Exactly solvable pieces for the mixed-spin (1/2, 1) Heisenberg model on the Lieb lattice

Spins 1/2 (A sites) and 1 (B sites) sit on the infinite Lieb lattice (a square lattice with an extra site on every bond). Its 2D cell has three sites (A, B1, B2), and B1(0,1) is B1 shifted by (0,1) cells. Each cell's four bonds are equivalent, with J = 1: A–B1, A–B1(0,1), A–B2, A–B2(1,0).
H = Σ J Sᵢ·Sⱼ counts each bond once, with ħ = 1. Bound the ground-state energy per site, e.

Decimal bounds are rounded outwards (lower ones down, upper ones up). Gaps and percentages come from the printed numbers.

Let c be the mean of ⟨S·S⟩ over the bonds. There are 4/3 bonds per site, so e = (4/3)c. An operator inequality on a small piece, averaged over its symmetry copies, constrains c in any state. Minimizing e under such constraints gives a lower bound. A piece's sites are numbered as listed, and a sum of spins shares its letter with its quantum number.

Single bonds allow −1 ≤ c ≤ 1/2 for spins 1/2 and 1, so e ≥ −4/3, with the optimum c = −1.

Stars.
(a) On the four-arm star {A, B1, B2, B1(0,1), B2(1,0)}, K = S₂+S₃+S₄+S₅ and T = S₁+K give S₁·K = (1/2)T(T+1) − (1/2)K(K+1) − 3/8, with minimum −5/2 at (K, T) = (4, 7/2) (next −2 at (3, 5/2), then −3/2 at (2, 3/2)). Its four bonds give 4c ≥ −5/2, which the last optimum's −4 violates.
By (a), e = (1/3)(4c) ≥ −5/6, now at c = −5/8.

Trial states give upper bounds.
Put B1 and B2 down and A up in every cell. Then 4 of 4 bonds are antiparallel, so c = −1/2 and e ≤ −2/3 < −0.6666.
On each antiparallel bond, with i up and j down, now apply exp(−2iθ SˣᵢSʸⱼ), and write s = sin θ, u = cos θ. These gates commute, and a partner of spin S shortens a site's mean spin by u^(2S). Summing 2S over a site's partners gives m = 8 (A) and 2 (B1, B2). With g = uᵐ⁻¹, a gated bond's ⟨S·S⟩ is multiplied by gᵢgⱼ + s(gᵢ + gⱼ):
  c = −(1/2)u⁸ − (1/2)su − (1/2)su⁷
At s = 0.21, c ≈ −0.6098 and e ≤ −0.8130.

Each row keeps the pieces above it, except in the last column. Gaps run from the exact fractions above to the −0.8130 of the gated state, relative to its magnitude.
pieces added | inequalities kept for these pieces (the strongest for each left side) | e ≥ | gap | e ≥ from these and single bonds
single bonds | 2 | −1.3334 | 64% | −1.3334
stars | 1 | −0.8334 | 2.5% | −0.8334

So −0.8334 ≤ e ≤ −0.8130.